Ground state of 4 logarithmic charges on the interval (−2, 3) beside 3 fixed charges

4 classical unit charges move on the interval (−2, 3), with the pair energy −ln|x − x′|. Each also has the energy U(x) = −3 ln|x + 2| − ln|x| − ln|x − 3|, from a charge 3 fixed at −2, a charge 1 fixed at 0 and a charge 1 fixed at 3. Find the lowest energy E₀, and how many charges lie on each side of 0.

Bounds, including the cost of any other n, are rounded outwards (lower ones down, upper ones up). Gaps come from the printed bounds.

With the order fixed, and the number n of charges left of 0, every term is convex, so the energy lies above its tangent plane and a stationary point is that sector's minimum. Following Stieltjes, let y = Π(x − x_i). The force on x_i from the other mobile charges is y″/(2y′), and must equal U′ = −3/(x + 2) − 1/x − 1/(x − 3). So (x³ − x² − 6x)y″ + (10x² − 16x − 12)y′ vanishes at all 4 zeros of y, and is a multiple of y. The leading power fixes the factor as 52x + λ, with λ still free.

Moving 52xy to the left leaves a tridiagonal eigenvalue problem for λ:
1 ↦ −52x
x ↦ −42x² − 16x − 12
x² ↦ −30x³ − 34x² − 36x
x³ ↦ −16x⁴ − 54x³ − 72x²
x⁴ ↦ −76x⁴ − 120x³
The leading minors of λ minus this matrix, by the three-term recursion, are
λ
λ² + 16λ − 624
λ³ + 50λ² − 1592λ − 21216
λ⁴ + 104λ³ − 1052λ² − 141744λ + 202176
λ⁵ + 180λ⁴ + 4932λ³ − 317696λ² − 7513728λ + 56100096

The last has 5 real roots. Each gives a y with a different n, as isolating its zeros in interval arithmetic shows, so every sector is covered. Σx and E use the unrounded zeros.
λ | Σx | zeros | n | E, at least
−123.422 | −2.964 | −1.396, −0.925, −0.487, −0.155 | 4 | −1.8802
−71.39 | 0.288 | −1.264, −0.709, −0.241, 2.502 | 3 | −10.8551
−28.28 | 2.982 | −1.087, −0.424, 1.844, 2.65 | 2 | −15.9963
6.083 | 5.13 | −0.837, 1.172, 2.08, 2.715 | 1 | −18.026631
37.009 | 7.063 | 0.631, 1.462, 2.215, 2.755 | 0 | −17.3788
Each sector attains its E, so −18.026631 ≤ E₀ ≤ −18.026630, with n = 1. Any other n costs at least 0.64 more. For n = 1, y ≈ x⁴ − 5.130x³ + 6.275x² + 2.806x − 5.536.

Cluster bounds, for comparison. Averaging over all subsets of m charges, E is 12/(m(m − 1)) times the mean energy of a subset in the weaker field tU, with t = (m − 1)/3. The same equation gives a subset's minimum. The last column is the gap per pair, relative to the unit coupling.
m | t | best positions | minimum | factor | lower bound | gap
2 | 1/3 | 0.879, 2.634 | −3.34877 | 6 | −20.093 | 34%
3 | 2/3 | −0.819, 1.576, 2.649 | −9.39253 | 2 | −18.786 | 13%